Four spin-½ fermions on a ring with a barrier

Four spin-½ fermions (ħ = m = 1) move in the continuum on a ring of circumference 6, with −3 ≤ x ≤ 3, in the potential v(x) = 0.5χ[−0.5, 0.5], where χ is 1 on its interval and 0 elsewhere. They have the Rydberg-dressed repulsion w(r) = 1/[1 + (r/2)⁶] along the chord r = (6/π)|sin(πΔx/6)|. E is the lowest singlet without flux. What does a flux Φ of half a quantum do?

Bounds, including those on w and one-particle levels, are rounded outwards (lower ones down, upper ones up). Tabulated gaps come from the printed numbers.

The lowest one-particle levels are:
Φ | orbital | free wavenumber | energy to first order in v | certified at least
0 | 1 | 0 | 0 + 0.083 | 0.060
0 | 2, 3 | ±(1/3)π | 0.548 + 0.083 ± 0.069 | 0.561, 0.703
0 | 4, 5 | ±(2/3)π | 2.193 + 0.083 ± 0.034 | 2.239, 2.321
½ | 1, 2 | ±(1/6)π | 0.137 + 0.083 ± 0.080 | 0.140, 0.275
½ | 3, 4 | ±(1/2)π | 1.234 + 0.083 ± 0.053 | 1.262, 1.380
Dropping w gives E ≥ 2 × 0.060 + 2 × 0.561 = 1.242, and w ≥ w(6/π) ≥ 0.568 for each of six pairs raises that to 4.650.

A preliminary trial state gives E ≤ 6.04. Bazley's inequality w ≥ P[P(w + c)⁻¹P]⁻¹P − c holds for any projection P and shift c > 0. If P keeps the orbital products with energy under the cutoff 6.04 + 6c, all others stay at or above 6.04, and a finite matrix gives the bound. Projected singly, the pairs in the orbitals (1,1,2,2), even or odd under exchange, would trade means for harmonic means:
pair | number | ⟨w⟩ | 1/⟨1/(w + 0.5)⟩ − 0.5
(1,1) even | 1 | 0.855 | 0.834
(1,2) odd | 3 | 0.843 − 0.112 ≈ 0.731 | 0.715
(1,2) even | 1 | 0.843 + 0.112 ≈ 0.955 | 0.950
(2,2) even | 1 | 0.827 | 0.802
First order is about 1.242 + 0.855 + 3 × 0.731 + 0.955 + 0.827 ≈ 6.072. The cutoff 9.04 keeps 101 singlets and gives 6.030. The best trial state's main configurations in the first eight orbitals have these uncertified weights.
orbitals | energy | in that matrix's lowest state | in the best trial state
(1,1,2,2) | 2 × 0.060 + 2 × 0.561 = 1.242 | 0.9701 | 0.9703
(1,2,2,3) | 0.060 + 2 × 0.561 + 0.703 = 1.885 | 0.0124 | 0.0124
(1,2,2,5) | 0.060 + 2 × 0.561 + 2.321 = 3.503 | 0.0048 | 0.0048
(1,1,3,3) | 2 × 0.060 + 2 × 0.703 = 1.526 | 0.0046 | 0.0044
(1,2,3,4) | 0.060 + 0.561 + 0.703 + 2.239 = 3.563 | 0.0037 | 0.0037
(2,2,3,3) | 2 × 0.561 + 2 × 0.703 = 2.528 | 0.0028 | 0.0028
(1,1,2,4) | 2 × 0.060 + 0.561 + 2.239 = 2.920 | 0.0007 | 0.0007
all others | – | 0.0009 | 0.0009

Rayleigh–Ritz gives upper bounds, and gaps are relative to w's effect, 4.79.
c | cutoff | states | lower | upper | gap | time
0.5 | 9.04 | 101 | 6.03064 | 6.03119 | 0.011% | 50 ms
1.5 | 15.04 | 291 | 6.031076 | 6.031101 | 0.00052% | 90 ms
3 | 24.04 | 772 | 6.0310920 | 6.0310982 | 0.00013% | 0.36 s
At the fixed cutoff 15.04, c = 0.075 gives 6.031047, c = 0.75 gives 6.031068, c = 1.5 gives 6.031076 and c = 1.65 gives only the omitted states' 15.04 − 6 × 1.65 = 5.14. Altogether 6.0310920 ≤ E ≤ 6.0310982. Even without w, the enclosures of the orbital energies would leave a gap of 4.6×10⁻⁶.

The same method encloses the other states.
state | bound without w | main orbitals and weight | lower | upper | minus E
lowest triplet at Φ = 0 | 1.384 | (1,1,2,3), 99% | 6.2499190 | 6.2499285 | [0.2188208, 0.2188365]
lowest quintet at Φ = 0 | 3.563 | (1,2,3,4), over 99% | 8.360544 | 8.360560 | [2.3294458, 2.3294680]
lowest singlet at Φ = ½ | 0.830 | (1,1,2,2), 99% | 5.6475212 | 5.6475285 | [−0.3835770, −0.3835635]
lowest triplet at Φ = ½ | 1.817 | (1,1,2,3), 99% | 6.6908233 | 6.6908323 | [0.6597251, 0.6597403]
lowest quintet at Φ = ½ | 3.057 | (1,2,3,4), over 99% | 7.854651 | 7.854666 | [1.8235528, 1.8235740]
The flux lowers the ground state by between 0.3835635 and 0.3835770. The ground state is a singlet at both fluxes.

Other repulsions give:
w | ground state at Φ = 0 | at Φ = ½ | shift
0.1/[1 + (r/2)⁶] | singlet [1.72679, 1.72680] | singlet [1.31601, 1.31603] | [−0.41079, −0.41076]
0.25/[1 + (r/2)⁶] | singlet [2.44885, 2.44887] | singlet [2.04129, 2.04131] | [−0.40758, −0.40754]
0.5/[1 + (r/2)⁶] | singlet [3.64773, 3.64775] | singlet [3.24691, 3.24693] | [−0.40084, −0.40080]
1.5/[1 + (r/2)⁶] | singlet [8.39875, 8.39878] | singlet [8.03564, 8.03567] | [−0.36314, −0.36308]